Building the Kantorovich potential of three electrons on 9 sites of a body-centred cubic lattice

A finite lattice model has three electrons, at most one per site. With coordinates in units of 1/√3, the sites are A (1,3,0), B (0,0,1), C (2,0,1), D (0,2,1), E (2,2,1), F (1,1,2), G (3,1,2), H (2,2,3), J (3,3,4). The Coulomb pair energy 60/r is rounded to w = 60, 52, 37, 31, 30, 24, 23, 20 at squared distances r² = 1, 4/3, 8/3, 11/3, 4, 19/3, 20/3, 9. The mean occupations are ρ = A 0.2, B 0.1, C 0.2, D 0.2, E 0.8, F 0.3, G 0.3, H 0.6, J 0.3. A plan is a mixture of configurations (lists of occupied sites) with these means, and V is the least mean repulsion of any plan. No quantum state with these occupations has less.

The pair energies are
   B  C  D  E  F  G  H  J
A 31 31 60 60 37 30 31 23
B    52 52 37 60 31 30 20
C       37 52 60 60 37 24
D          52 60 31 37 24
E             60 60 52 31
F                52 60 30
G                   60 37
H                      60

Given any potential u on the sites, call a configuration's repulsion minus its sum of u its net energy. If c is the lowest of the 84 net energies, averaging gives V ≥ c + Σ u_i ρ_i. Start from the Hartree potential Σ_{j≠i} w_ij ρ_j, rounded: u = A 115, B 108, C 126, D 123, E 113, F 146, G 138, H 120, J 97. The lowest is AFG, with c = 119 − 115 − 146 − 138 = −280, so V ≥ −280 + 360.3 = 80.3.

If every lowest configuration has at most k electrons in a set S, but ρ(S) > k, raising u on S by δ gains δ(ρ(S) − k), until a fuller configuration ties. Each step scans many sets for an S with a large gain. It lists the configurations that are lowest, then one that ties with them soonest and its present net energy.
1. S = E has ρ = 0.8 but gets none from AFG. EFJ has 1 there, at 121 − 113 − 146 − 97 = −235, so δ = 45. Now u = (115, 108, 126, 123, 158, 146, 138, 120, 97), c = −280, V ≥ 116.3.
2. S = H has ρ = 0.6 but gets none from AFG, EFJ. BEH has 1 there, at 119 − 108 − 158 − 120 = −267, so δ = 13. Now u = (115, 108, 126, 123, 158, 146, 138, 133, 97), c = −280, V ≥ 124.1.
3. S = AEGHJ has ρ = 2.2 but gets 2 from AFG, BEH, EFJ. AGH has 3 there, at 121 − 115 − 138 − 133 = −265, so δ = 15. Now u = (130, 108, 126, 123, 173, 146, 153, 148, 112), c = −310, V ≥ 127.1.
4. S = CD has ρ = 0.4 but gets none from AFG, AGH, BEH, EFJ, EGJ. CEH has 1 there, at 141 − 126 − 173 − 148 = −306, so δ = 4. Now u = (130, 108, 130, 127, 173, 146, 153, 148, 112), c = −310, V ≥ 128.7.
5. S = DFH has ρ = 1.1 but gets at most 1 from AFG, AGH, BEH, CEH, DEG, EFJ, EGJ. DEH has 2 there, at 141 − 127 − 173 − 148 = −307, so δ = 3. Now u = (130, 108, 130, 130, 173, 149, 153, 151, 112), c = −313, V ≥ 129.

The lowest configurations can now be mixed into ρ, and such a plan attains the bound:
probability | configuration | repulsion | sum of u
0.3 | EFJ | 60 + 31 + 30 = 121 | 434
0.2 | AGH | 30 + 31 + 60 = 121 | 434
0.2 | CEH | 52 + 37 + 52 = 141 | 454
0.1 | BEH | 37 + 30 + 52 = 119 | 432
0.1 | DEG | 52 + 31 + 60 = 143 | 456
0.1 | DEH | 52 + 37 + 52 = 141 | 454
Hence V = 0.3·121 + 0.2·121 + 0.2·141 + 0.1·119 + 0.1·143 + 0.1·141 = 129, which is 51 below the mean field, Σ_{i<j} w_ij ρ_i ρ_j = 180. Relative to that 51, the gap was 95% initially, 25% after step 1, 3.7% after step 3 and 0.59% after step 4.

Since c doesn't depend on ρ, the same u is a tangent bound for every other density:
charge moved | tangent bound | exact | an optimal plan
0.1 from D to G | 129 + 0.1·23 = 131.3 | 132.1 | 0.3 EFJ + 0.2 AGH + 0.2 CEH + 0.1 BEH + 0.1 DEG + 0.1 EGH
0.1 from F to C | 129 − 0.1·19 = 127.1 | 127.5 | 0.2 CEH + 0.2 EFJ + 0.1 ACH + 0.1 AGH + 0.1 BEH + 0.1 DEG + 0.1 DEH + 0.1 EGJ
0.2 from J to A | 129 + 0.2·18 = 132.6 | 133 | 0.2 AEH + 0.2 AFG + 0.2 CEH + 0.1 BEH + 0.1 DEG + 0.1 DEH + 0.1 EFJ
0.6 from E to J | 129 − 0.6·61 = 92.4 | 115.7 | 0.2 AFJ + 0.2 CHJ + 0.2 EHJ + 0.1 BHJ + 0.1 DGH + 0.1 DGJ + 0.1 FGJ